Consistent marginals for the spin-1 Ising bond-alternating chain with a field along z and a field along x

Each cell n ∈ ℤ has spins aₙ and bₙ of length 1 (ħ = 1), and

H = Σₙ [aˣₙbˣₙ + 0.25 bˣₙaˣₙ₊₁ − 1.5 (aᶻₙ + bᶻₙ + aˣₙ + bˣₙ)].

Bound the ground-state energy per cell, e, by requiring a cluster's density matrix to look translation invariant.

Gaps and percentages come from the printed, rounded numbers, unless stated otherwise.

On the consecutive sites a₁, b₁, a₂, b₂ (written a₁…b₂), sharing each term equally among its copies gives

K = (1/2) (aˣ₁bˣ₁ + aˣ₂bˣ₂) + (1/4) bˣ₁aˣ₂ − (3/4) (aᶻ₁ + aᶻ₂ + bᶻ₁ + bᶻ₂ + aˣ₁ + aˣ₂ + bˣ₁ + bˣ₂),

whose translates add up to H. The lowest of the 81 levels of K is −3.84045. So e ≥ −3.84045 (bounds are verified and rounded outwards). Averaged over translations, the true state has the same reduced density matrix (marginal) on a₁b₁ and a₂b₂, and minimizing ⟨K⟩ under that condition raises the bound to −3.82792. To see what matters, each row below requires one more operator to have the same mean on all its copies in the cluster. Each was picked for its gain and simplicity, from up to 13 tried at that step.

operator | copies' means in the previous optimal density matrix | e ≥ | part of the full gain so far | lost if only this row is dropped (from unrounded values)
aᶻₙbˣₙ | 0.39, 0.54 | −3.83288 | 60% | 3%
bᶻₙ | 0.854, 0.865 | −3.83090 | 76% | 17%
bˣₙ | 0.473, 0.488 | −3.83018 | 82% | 16%
aˣₙbˣₙ | 0.152, 0.139 | −3.82937 | 88% | 13%
aᶻₙ | 0.867, 0.858 | −3.82899 | 91% | 7%
aˣₙ(bˣₙ)² | 0.259, 0.272 | −3.82846 | 96% | 5%
(aˣₙ)² | 0.636, 0.625 | −3.82828 | 97% | 1%

The multipliers of these conditions add terms that cancel between translates. Rounded, they give the certificate

K′ = 0.893 aˣ₁bˣ₁ + 0.107 aˣ₂bˣ₂ + 0.25 bˣ₁aˣ₂ − 0.605 aᶻ₁ − 0.895 aᶻ₂ − 1.5 bᶻ₁ − 0.75 aˣ₁ − 0.75 aˣ₂ − 1.673 bˣ₁ + 0.173 bˣ₂ + 0.284 aᶻ₁bˣ₁ − 0.284 aᶻ₂bˣ₂ − 0.052 aˣ₁(bˣ₁)² + 0.052 aˣ₂(bˣ₂)² + 0.031 (aˣ₁)² − 0.031 (aˣ₂)².

The lowest of the 81 levels of K′ is −3.82840. So e ≥ −3.82840. The last row's −3.82828 uses the multipliers before rounding, and the full −3.82792 uses all the conditions, in separate certificates.

Matrix-product states of bond dimension χ give e ≤ −3.82747 (χ = 2) and −3.827637 (χ = 4 to 32). The best product state found has −3.785599, so the correlation energy is about 0.042038. The table's three lower bounds impose no condition, equal means for the terms of H, and equal marginals. The gap from the third to −3.827637 is given relative to the correlation energy.

best cluster tried of each length | states | no condition | terms of H | marginals | gap | time
a₁b₁a₂ | 27 | −3.888 | −3.8312 | −3.8307 | 7.3% | 0.4 s
a₁…b₂ | 81 | −3.84045 | −3.8288 | −3.82792 | 0.67% | 0.1 s
a₁…a₃ | 243 | −3.866 | −3.82790 | −3.827661 | 0.057% | 1 s

Hence −3.827661 ≤ e ≤ −3.827637. The lower bound comes from the marginals on a₁…a₃, by a separate certificate that is not printed. On a₁…a₃, operators outside H close 91% of the gap left at −3.82790.

uncertified mean (a selection) | optimum on 4 spins | on 5 | trial state
aˣₙbˣₙ | 0.151 | 0.152 | 0.152
bˣₙaˣₙ₊₁ | 0.205 | 0.207 | 0.208
aᶻₙ | 0.863 | 0.863 | 0.863
bᶻₙ | 0.863 | 0.863 | 0.863
aˣₙ | 0.481 | 0.481 | 0.481
bˣₙ | 0.481 | 0.481 | 0.481
aᶻₙbˣₙ | 0.465 | 0.465 | 0.465
aˣₙ(bˣₙ)² | 0.261 | 0.261 | 0.261

The optimum has entropy under 0.01 bits on a₁…b₂ but 0.02 on a₁b₁, a drop that no translation-invariant state can have. On a₁…a₃ the drop is 0.017 bits.

With coefficient g on O = aˣₙ + bˣₙ, equal marginals within a₁…a₃ and freshly optimized trial states with χ ≤ 16 give:

g | e ≥ | e ≤ | product state | gap | ⟨O⟩ at the optimum | in the trial state
−0.375 | −3.14042 | −3.14017 | −3.05101 | 0.28% | 0.246 | 0.246
−0.75 | −3.27887 | −3.27871 | −3.20248 | 0.21% | 0.492 | 0.492
−1.5 | −3.827661 | −3.827637 | −3.785599 | 0.057% | 0.962 | 0.962
−2.25 | −4.699029 | −4.699026 | −4.681652 | 0.017% | 1.341 | 1.341
−3 | −5.806276 | −5.806275 | −5.800000 | 0.016% | 1.591 | 1.591